Closed-walk bounds for the Kitaev model on a three-coordinated tetragonal net, K = (1, 1)

Spins 1/2, with their three Pauli matrices Γ, sit on an infinite three-coordinated tetragonal net. Its 3D cell has eight sites (A1 to A8), and A8(1,0,0) is A8 shifted by (1,0,0) cells. Each cell's twelve bonds form two symmetry classes:
class 1, K₁ = 1: A1–A2, A1–A4, A2–A3, A3–A4, A5–A6, A5–A8, A6–A7, A7–A8 (making squares)
class 2, K₂ = 1: A1–A8(1,0,0), A2–A5, A3–A6(0,−1,0), A4–A7(0,−1,−1) (making dimers)
A site uses a different Γ for each of its bonds in H = Σ K ΓᵢΓⱼ. Bound the ground-state energy per site, e, without assuming a flux sector.

Bounds are rounded outwards (lower ones down, upper ones up). Gaps come from the printed bounds.

Kitaev's mapping turns H into free Majorana fermions with conserved bond signs uᵢⱼ = −uⱼᵢ = ±1. For the best signs, e = −⟨|ε|⟩/2, averaged over the eigenvalues ε of Mᵢⱼ = iKuᵢⱼ. Row sums show |ε| ≤ 3. The moments μₙ = ⟨εⁿ⟩ count closed walks, and odd loops cancel against their reverses. Let w₁ be the mean product of iu around these loops, from −1 (π flux) to 1:
w₁: A1–A2–A3–A4, two squares a cell
With ΣK² = 3 at A1,
  μ₂ = 3
  μ₄ = 15 + 2w₁
  μ₆ = 87 + 24w₁
  μ₈ = 545 + 224w₁

Cauchy–Schwarz gives e ≥ −√μ₂/2 ≥ −0.8661. An even polynomial that touches t = |ε| from above at 1 and 2 uses more:
  44 + 75t² − 12t⁴ + t⁶ − 108t = (t − 1)²(t − 2)²(11 + 6t + t²) ≥ 0.
Averaging gives 108⟨|ε|⟩ ≤ 176 for any flux. So e ≥ −22/27 > −0.8149.

For a trial sector, take u = 1 along each bond as listed, but −1 on A2–A5, repeated in every cell. Then w₁ = −1, and this sector has μ₄ = 13 and μ₆ = 63. Hölder's inequality gives e ≤ −√(μ₂³/μ₄)/2 ≤ −0.7205, and polynomials under |ε| of degree 8, 12, 16, 20 and 32 give −0.7721, −0.7871, −0.7932, −0.7961 and −0.7984. An uncertified band sum is −0.7987.

Any even polynomial above |ε| on [0, 3] bounds e from below once every loop is given its worst flux. A linear program picks one of each degree, and Sturm's theorem checks it. The last two columns describe the uncertified optimum, and like the gap they use the loop relations.
degree | loop types | e ≥ | with loop relations | relative gap to −0.7984 | touches at t | w₁
2 | 0 | −0.8661 | −0.8661 | 8.5% | 1.7 | –
4 | 1 | −0.8374 | −0.8374 | 4.9% | 1.5, 3.0 | −1
6 | 1 | −0.8091 | −0.8091 | 1.3% | 1.0, 2.2 | −1
8 | 1 | −0.8063 | −0.8063 | 0.99% | 0.9, 2.2, 3.0 | −1
10 | 2 | −0.8015 | −0.8015 | 0.39% | 0.7, 1.7, 2.3 | −1
12 | 2 | −0.8009 | −0.8009 | 0.31% | 0.7, 1.7, 2.3, 3.0 | −1
14 | 6 | −0.8007 | −0.7997 | 0.16% | 0.6, 1.4, 2.1, 2.4 | −0.99
16 | 13 | −0.8007 | −0.7994 | 0.13% | 0.6, 1.3, 2.0, 2.4, 3.0 | −1
18 | 27 | −0.8007 | −0.7991 | 0.088% | 0.6, 1.2, 1.9, 2.3, 2.5 | −1.00
20 | 52 | −0.8007 | −0.7990 | 0.075% | 0.6, 1.1, 1.7, 2.1, 2.4, 3.0 | −1
The 1606 loop relations at degree 20 are among the linear inequalities that follow when two loops' signs fix that of a third.

The best lower bound is the table's entry for degree 20 with loop relations, from a separate polynomial that isn't printed. So −0.7990 ≤ e ≤ −0.7984. At degree 20 with the loop relations, w₁ ≥ −0.96 would force e ≥ −0.7980, so over 98% of those squares have π flux.